Cutting planes from counting electrons and coupling spins: 5 electrons in 5 orbitals of HOO···CH₃···SiH₃ with C 2.62 Å from O5 and 1.97 Å from Si

The reacting complex HOO···CH₃···SiH₃, with C 2.62 Å from O5 and 1.97 Å from Si, in a straight line. Bond lengths in Å: C–H4 1.08. We keep 5 electrons in 5 localized ROHF/6-31G orbitals of the doublet, and freeze the other 38. Filled in the mean field: 1 = σ(C–Si), 2 = σ(C–H4). Half filled: 3 = p(O5). Empty: 4 = σ*(C–Si), 5 = σ*(C–H4).

H = Σ h_pq E_pq + ½ Σ (pq|rs)(E_pq E_rs − δ_qr E_ps), where E_pq = a_p†a_q + b_p†b_q, and a and b annihilate up and down electrons. Our bounds are for this finite model, defined by these rounded integrals, with h_pq = h_qp, (pq|rs) = (qp|rs) = (rs|pq) and all others zero. Repulsion integrals under 4 were replaced by their mean field. All energies are in millihartree.
h11 = −2021, h22 = −2321, h33 = −1416, h44 = −1316, h55 = −1432, h12 = −142, h13 = 4, h14 = −304, h15 = −48, h23 = −16, h24 = −31, h25 = −138, h34 = 9, h35 = 1, h45 = −31
(11|11) = 547, (11|22) = 396, (11|33) = 168, (11|44) = 459, (11|55) = 396, (22|22) = 678, (22|33) = 215, (22|44) = 359, (22|55) = 633, (33|33) = 803, (33|44) = 158, (33|55) = 208, (44|44) = 427, (44|55) = 361, (55|55) = 640
(12|12) = 21, (13|13) = 4, (14|14) = 110, (15|15) = 18, (24|24) = 16, (25|25) = 156, (45|45) = 16
(11|12) = 25, (11|13) = −25, (11|14) = 69, (11|15) = 12, (11|23) = 7, (11|24) = 21, (11|25) = 81, (11|45) = 5, (22|12) = 22, (22|13) = −9, (22|14) = 110, (22|15) = 20, (22|23) = 19, (22|24) = 7, (22|25) = −7, (22|34) = −5, (22|45) = 4, (33|12) = −11, (33|13) = 39, (33|14) = 31, (33|23) = −18, (33|24) = −11, (33|34) = −27, (33|45) = −6, (44|12) = 16, (44|13) = −20, (44|14) = 53, (44|15) = 6, (44|23) = 7, (44|24) = 14, (44|25) = 77, (55|12) = 15, (55|13) = −10, (55|14) = 114, (55|15) = 15, (55|23) = 18, (55|24) = 4, (55|25) = −21, (55|34) = −5
(12|14) = 7, (12|15) = 17, (12|24) = 16, (12|25) = 4, (12|45) = 15, (13|25) = −5, (14|25) = 46, (14|34) = −8, (15|24) = 13, (15|25) = −5, (15|45) = 16, (24|45) = 14, (25|35) = 7

How far can a lower bound on the energy E of the lowest doublet be raised by linear inequalities that can be derived by hand, with no new matrix conditions? The variational 2-RDM (two-electron reduced density matrix) lower bound, or bootstrap, is a semidefinite program. Its unknowns are the one- and two-body moments (expectation values), and it minimizes ⟨H⟩ under conditions that the true state meets. The moments that it finds, the minimizer, need not be those of any state. They can be taken real, and averaged over spin rotations. For an open shell, averaging over rotations makes the program smaller but the bound weaker. We start with the sum rules ⟨N⟩ = 5, ⟨E_pq N⟩ = 5⟨E_pq⟩ and ⟨S²⟩ = ¾, and with ⟨O†O⟩ ≥ 0 for every O that removes two electrons (the P condition), adds two (Q) or moves one (G). At each step we try several further conditions, and keep the cheapest that gains at least nine tenths as much as the best.

For orbital 1, say, α1 = a1†a1, β1 = b1†b1, α1′ = 1 − α1, n1 = E11, m1 = 2 − n1, q1 = n1 − 1, S1 is its spin, and s1 and d1 project on single and double occupation. A configuration lists the number of electrons in each orbital. The upper bound comes from a trial state, here the lowest doublet eigenvector, at −6599.385. Its main configurations, with their weights rounded down, are 22100 98.0%, 02120 0.88%, 20102 0.76%, 11111 0.19%. Numbers are computed in floating point unless they are called proved. Proved bounds are rounded outwards. Unproved energies and gains can be off by 1 in their last digit, as we round them so that they add up. Working uses the printed numbers, an expectation value given without working uses the unrounded moments, and a 0 may be a small number rounded.

Step 1. P, Q and G give −6600.470, which leaves a gap of 1.085. We show a few of the moments, rounded, in units of 10⁻⁴. We mostly pick ones that differ a lot from the trial state's, or that a test below depends on.
moment | meaning | trial state | minimizer
d5 | σ*(C–H4) doubly occupied | 80 | 87
m1q3 | holes in σ(C–Si) times excess electrons in p(O5) | 0 | −17
S1·S5 | spin correlation of σ(C–Si) and σ*(C–H4) | 5 | 9
S2·S3 | spin correlation of σ(C–H4) and p(O5) | 0 | −39
S3·S5 | spin correlation of p(O5) and σ*(C–H4) | 0 | 41
E31² | a pair from σ(C–Si) to p(O5) | 0 | −2
E52² | a pair from σ(C–H4) to σ*(C–H4) | −1755 | −1814
Against the trial state, the minimizer changes the terms of H that move no electrons by +1.39. Among the others, it saves most on moving a pair from σ(C–H4) to σ*(C–H4) (−0.91), then a pair from σ(C–Si) to σ*(C–Si) (−0.86).

To find the numbered tests, we scan thousands of simple inequalities at the minimizer, and pick a few that it breaks, favouring short ones with a large estimated gain. For contrast, we sometimes add one that it meets.

(1) The spin of σ(C–Si) can couple to σ*(C–H4) only while that holds one electron, and S1·S5 is −¾ in a singlet and ¼ in a triplet. So S1·S5 ≤ ¼ s5.
⟨¼ s5 − S1·S5⟩ = ¼(13) − 9 = −5.75, which is impossible. The trial state gives 0.1.

(2) X = β3 + α5 − β5 takes integer values, so X(X − 1) ≥ 0.
⟨½X(X − 1)⟩ = ⟨β5 + β3α5 − β3β5 − α5β5⟩ = 93 + 32 − 59 − 87 = −21, which is impossible. The trial state gives 10.1. Mixing in 21/31.1 ≈ 68% of the trial state would repair it, so alone it can close at most that much of the gap.

(3) An orbital that is empty or doubly occupied acts as a spin ½ (Anderson's pseudospin), which adding a pair flips. W = ¼[(n1 − 1)(n3 − 1) − (E13² + E31²)] is a product of the pseudospins of σ(C–Si) and p(O5). It is ¼ or −¾ if neither is singly occupied, and otherwise 0. So W ≤ ¼(1 − s3).
⟨¼(1 − s3) − W⟩ = ⟨¼ − ¼ q3 − ¼ s3 + ¼ m1q3 + ½ E31²⟩ = 2500 − ¼(0) − ¼(9995) + ¼(−17) + ½(−2) = −4, which is impossible. The trial state gives 0.5.

A condition's cost is its number of Lagrange multipliers: one for an equation or inequality, and r(r + 1)/2 for each spin block with r rows, which makes 1000 for P, Q and G. Its gain is the rise in the bound when we add it and solve again.
condition | cost | gain
(1) alone | 1 | 0.017
(2) alone | 1 | 0.014
(3) alone | 1 | 0.023
(1), (2) and (3) | 3 | 0.054
(1) for every choice of orbitals | 20 | 0.049
(2) for every choice of orbitals | 20 | 0.016
(3) for every choice of orbitals | 20 | 0.023
We keep (1), (2) and (3), and the gap falls to 1.031.

Step 2. The unit is now 10⁻⁵.
moment | meaning | trial state | minimizer
d4 | σ*(C–Si) doubly occupied | 924 | 1007
d5 | σ*(C–H4) doubly occupied | 799 | 863
m1n5 | holes in σ(C–Si) times electrons in σ*(C–H4) | 290 | 538
S3·S4 | spin correlation of p(O5) and σ*(C–Si) | 0 | 226
E52² | a pair from σ(C–H4) to σ*(C–H4) | −17554 | −18105

(4) X = α1′ + α2′ − α5 takes integer values, so X(X − 1) ≥ 0.
⟨½X(X − 1)⟩ = ⟨α5 + α1′α2′ − α1′α5 − α2′α5⟩ = 931 + 102 − 123 − 924 = −14, which is impossible. The trial state gives 1.3.

(5) The spin of σ(C–H4) can couple to σ*(C–Si) only while that holds one electron. So S2·S4 ≤ ¼ s4.
⟨¼ s4 − S2·S4⟩ = ¼(136) − 53 = −19, which is impossible. The trial state gives 0.6.

(6) W = S2·S5 − S1·S5 vanishes unless σ*(C–H4) has an unpaired electron. If only orbital 2 has one too, W ≥ −¾, and if only 1 has, W ≥ −¼. If both have, W is 0 in the quartet and ±½√3 in the doublets. So, rounding down, W ≥ −⅞ s5.
⟨⅞ s5 + S2·S5 − S1·S5⟩ = ⅞(135) + (−103) − 34 ≈ −18.9, which is impossible. The trial state gives 24.2. So alone it can close at most 18.9/43.1 ≈ 44% of the gap.

condition | cost | gain
(4) alone | 1 | 0.010
(5) alone | 1 | 0.009
(6) alone | 1 | 0.012
(4), (5) and (6) | 3 | 0.037
(4) for every choice of orbitals | 10 | 0.010
(5) for every choice of orbitals | 20 | 0.016
(6) for every choice of orbitals | 60 | 0.048
We keep (6) for every choice of orbitals, and the gap falls to 0.983.

Step 3.
moment | meaning | trial state | minimizer
q3 | excess electrons in p(O5) | −8 | −4
n4n5 | electrons in σ*(C–Si) times electrons in σ*(C–H4) | 238 | 553
q3n4 | excess electrons in p(O5) times electrons in σ*(C–Si) | −16 | −89
S2·S3 | spin correlation of σ(C–H4) and p(O5) | 0 | −53
E52² | a pair from σ(C–H4) to σ*(C–H4) | −17554 | −18085

(7) Let T = S2 + S3 + S5, the spin of σ(C–H4), p(O5) and σ*(C–H4), and X = s3 − s2 − s5. If just 3 is singly occupied, X = 1 and a spin is left over, so T² ≥ ¾. Otherwise X ≤ 0. So T² ≥ ¾X.
⟨T² − ¾X⟩ = ⟨(3/2) s2 + (3/2) s5 + 2 S2·S3 + 2 S2·S5 + 2 S3·S5⟩ = (3/2)(162) + (3/2)(150) + 2(−53) + 2(−101) + 2(30) = 220, so it holds. The trial state gives 437.

(8) X = α3 + β3 + α4 − 1 takes integer values, so X(X − 1) ≥ 0.
⟨½X(X − 1)⟩ = ⟨1 − α3 − β3 − α4 + α3β3 + α3α4 + β3α4⟩ = 100000 − 49998 − 49998 − 1075 + 18 + 529 + 502 = −22, which is impossible. The trial state gives 3.1.

condition | cost | gain
(8) alone | 1 | 0.006
(4) for every choice of orbitals | 10 | 0.014
(8) for every choice of orbitals | 20 | 0.006
(5) for every choice of orbitals | 20 | 0.000
(7) for every choice of orbitals | 30 | 0.000
We keep (4) for every choice of orbitals, and the gap falls to 0.969.

One more scan finds no promising inequality that differs much from the earlier tests, so we stop.

Erdahl's T1 condition is ⟨O†O + OO†⟩ ≥ 0 for any sum O of products of three annihilators. The three-body terms cancel. T2 is like T1, but for products of a creator followed by two annihilators. T2′ extends T2 by letting each of its two squares add its own single annihilators, on any of the same orbitals, to O.
These three additions cost 73, and close 11% of the gap. Leaving out each addition in turn would lose 0.000, 0.052 and 0.014. So (1), (2) and (3) could now be dropped. For comparison, P, Q and G would leave 0.102 with all of T1 at a cost of 875, or 0.013 with all of T2′ at a cost of 10455. On top of all of T2′, our inequalities would add next to nothing.

For the member of the multiplet with Sz = S, which S₊ annihilates, instead of the average over rotations, P, Q and G alone would cost 2795 and leave an energy gap of 0.846.

For the conditions that we kept, the Lagrange multipliers write H as a constant plus terms with nonnegative expectation values (a sum-of-squares certificate, too long to print). Rounding them and the trial state, checking in exact arithmetic and rounding the result outwards proves −6600.355 ≤ E ≤ −6599.385.
Evaluating the certificate in the trial state shows where the remaining gap is, rounded so as to add up: 0.099 in P, 0.128 in Q, 0.643 in G, 0.001 in (1), (2) and (3), 0.097 in (6) for every choice of orbitals and 0.001 in (4) for every choice of orbitals.